The order of the unnatural-parity 2p 4ℓ levels of Ca¹⁸⁺

Two electrons move in continuous space around a fixed nucleus of charge 20. In atomic units,
H = p₁²/2 + p₂²/2 − 20/r₁ − 20/r₂ + 1/r₁₂.
Without the repulsion, the second ¹Pᵉ, the third ³Pᵉ, the second ¹D°, the second ³D°, the lowest ¹Fᵉ and the lowest ³Fᵉ levels coincide, in the shell 2p 4ℓ. The superscripts 1 and 3 mean symmetry and antisymmetry in the positions of 1 and 2. Only the levels of parity (−1)^(L+1) are meant (ᵉ is even and ° odd), whose sectors have no s orbitals. In all these sectors the continuum starts at E∞ = −50, the 2p energy of Ca¹⁹⁺. Prove in which order the levels lie, by enclosing their binding energies B = E∞ − E.

Bounds and intervals are rounded outwards (lower ends down, upper ends up). So are the percentages, which come from the printed intervals.

First-order perturbation theory, which proves no order, starts from B = 12.5000 and raises the energies by these amounts:
level | direct repulsion | exchange | B
¹Pᵉ | 1.0707 | −0.0472 | 11.4765
³Pᵉ | 1.0707 | 0.0472 | 11.3821
¹D° | 1.1528 | −0.0353 | 11.3825
³D° | 1.1528 | 0.0353 | 11.3119
¹Fᵉ | 1.2063 | −0.0033 | 11.2970
³Fᵉ | 1.2063 | 0.0033 | 11.2904
It suggests the energy order ¹Pᵉ < ¹D° < ³Pᵉ < ³D° < ¹Fᵉ < ³Fᵉ.

A proof needs an upper bound on one level to fall below a lower bound on another. Bazley's projection replaces 1/r₁₂ by the inverse of the matrix of r₁₂ on j hydrogenic states, which by Cauchy–Schwarz lowers every level. It bounds B for each level and for the next one of its sector:
level | j | B ≤ | next level's B ≤ | exponents of r₁, r₂ in its trial function
¹Pᵉ | 10 | 11.56 | 7.37 | (10, 4.8) (12, 12)
³Pᵉ | 13 | 11.52 | 7.36 | (10, 4.8) (12, 12)
¹D° | 11 | 11.47 | 7.33 | (10, 4.8) (12, 12)
³D° | 11 | 11.44 | 7.32 | (10, 6.2) (12, 12)
¹Fᵉ | 9 | 11.37 | 7.28 | (10, 6.2) (10, 10)
³Fᵉ | 9 | 11.37 | 7.28 | (10, 6.2) (10, 10)

With ρ the bound on the next level, Temple's inequality E ≥ ⟨H⟩ − σ²/(ρ − ⟨H⟩) turns a function of small variance σ² into a lower bound, and Lehmann's method picks the best one. Rayleigh–Ritz gives the upper bound. The functions are those exponentials times angular factors and polynomials of degree up to Ω in r₁, r₂, r₁₂. Some exponents were tuned beforehand with dozens of terms, which the times leave out. Brackets give the best interval for B so far, Bazley's bound included. A level is refined, up to Ω = 11 or 380 terms, only while its interval overlaps another's, and otherwise keeps its last one.
Ω = 2 (up to 12 terms, 0.2 s): ¹Pᵉ [11.4931, 11.4946], ³Pᵉ [11.402, 11.437], ¹D° [11.4023, 11.4094], ³D° [11.20, 11.44], ¹Fᵉ [11.3195, 11.3243], ³Fᵉ [11.3147, 11.3201]. In energy, this puts ¹Pᵉ below ³Pᵉ, ¹D°, ³D°, ¹Fᵉ and ³Fᵉ; ³Pᵉ below ¹Fᵉ and ³Fᵉ; ¹D° below ¹Fᵉ and ³Fᵉ.
Ω = 3 (up to 29 terms, 0.6 s): ³Pᵉ [11.4032, 11.4081], ¹D° [11.40270, 11.40357], ³D° [11.3313, 11.3409], ¹Fᵉ [11.32277, 11.32288], ³Fᵉ [11.31799, 11.31814]. In energy, this puts ³Pᵉ below ³D°; ¹D° below ³D°; ³D° below ¹Fᵉ and ³Fᵉ; ¹Fᵉ below ³Fᵉ.
Ω = 4 (up to 55 terms, 0.3 s): ³Pᵉ [11.40329, 11.40382], ¹D° [11.402728, 11.402827]. In energy, this puts ³Pᵉ below ¹D°.

So the energies obey ¹Pᵉ < ³Pᵉ < ¹D° < ³D° < ¹Fᵉ < ³Fᵉ. Between neighbours whose order is proved, B falls by 0.77 to 0.80% from ¹Pᵉ to ³Pᵉ, 0.0040 to 0.0096% from ³Pᵉ to ¹D°, 0.54 to 0.63% from ¹D° to ³D°, 0.074 to 0.16% from ³D° to ¹Fᵉ and 0.040 to 0.044% from ¹Fᵉ to ³Fᵉ. First order misplaces ¹D° below ³Pᵉ. Contrary to Hund's first rule, ¹Pᵉ lies below ³Pᵉ, ¹D° lies below ³D° and ¹Fᵉ lies below ³Fᵉ. Upper bounds on the energies alone would have put, for example, ³Fᵉ below ³D° at Ω = 2.